Temple and Schur bounds for Cu₂Mn₂ as a centred triangle

Sites 1, 4 are Cu²⁺ (s = 1/2); sites 2, 3 are Mn²⁺ (s = 5/2). H = Σ J Sᵢ·Sⱼ over 6 bonds (model values, cm⁻¹):
J = −20 on 1–4
J = 11 on 3–4
J = 10 on 1–2, 1–3, 2–4
J = 6 on 2–3
Bound E(S), the lowest energy of total spin S, and find the ground state's spin.

Bounds are rounded outwards (lower ones down, upper ones up), and the squared elements w and the terms of Schur's sum are rounded up. Errors and differences come from the printed numbers.

With S(…) summing spins, H is H₀ = −20 S₁·S₄ + 6 S₂·S₃ + 10 S(1,4)·S(2,3) plus V = S₃·S₄. If S(1,4) and S(2,3) have spins a and b, H₀ has Kambe's levels ε = −15 a(a+1) − 2 b(b+1) + 5 S(S+1) − 37.5. Also S₃·S₄ ≥ −(1/2)×(5/2 + 1) = −1.75.

By Weyl, a sector's nth level is at least its nth ε − 1.75; ρ is this bound for n = 2. Its first Kambe state has ⟨H⟩ = η ≥ E, where each bond of V adds J × projection factors × the dot product of the groups it joins. V's squared elements w to other states follow from 6j symbols, and only nonzero ones are listed. Temple gives E ≥ η − Σw/(ρ − η) if η < ρ. The Schur complement gives E ≥ L if L < ρ and Σ w/(ε − 1.75 − L) ≤ η − L.

S = 1, 4 multiplets: (a, b) = (1, 2) at ε = −69.5, (1, 1) at −61.5, (1, 0) at −57.5, (0, 1) at −31.5.
  η = −69.5 + 1×(1/2)×(1/2)×(−3) = −70.25, and ρ = −63.25.
  To (1, 1) at −61.5: w < 0.66667
  To (0, 1) at −31.5: w < 1.3334
  Temple: E ≥ −70.25 − 2.00007/7 ≥ −70.536.
  Schur: L = −70.38 works, as 0.66667/7.13 + 1.3334/37.13 ≤ 0.09351 + 0.03592 = 0.12943 ≤ 0.13.

S = 0, 2 multiplets: (a, b) = (1, 1) at ε = −71.5, (0, 0) at −37.5.
  η = −71.5 + 1×(1/2)×(1/2)×(−2) = −72, and ρ = −39.25.
  To (0, 0) at −37.5: w = 35/16 = 2.1875
  Temple: E ≥ −72 − 2.1875/32.75 ≥ −72.067.
  Schur: L = −72.067 works, as 2.1875/32.817 ≤ 0.0667 ≤ 0.067.

Diagonalization certifies −70.3605 ≤ E(1) ≤ −70.3604. Errors from that upper end, relative to η − E ≈ −70.25 + 70.3604 = 0.1104, with Schur and Ritz keeping the lowest Kambe states exactly:
  Weyl: ≥ −71.25 (806%)
  Temple: ≥ −70.536 (159%)
  1 state: ≥ −70.38 (18%), ≤ −70.25 (100%)
  2 states: ≥ −70.3625 (1.9%), ≤ −70.327 (30%)
  3 states: ≥ −70.3619 (1.4%), ≤ −70.328 (29%)
Second-order perturbation theory, −70.25 − 0.66667/8 − 1.3334/38 ≈ −70.3684, is too low by 7.2% of η − E.

For other spins Weyl gives E(2) ≥ −63.25 from (1, 3), E(3) ≥ −49.25 from (1, 4), E(4) ≥ −29.25 from (1, 5), and no less for the rest. So S = 0 is lowest, by between −70.3605 + 72 = 1.6395 and −70.3604 + 72.067 = 1.7066 cm⁻¹.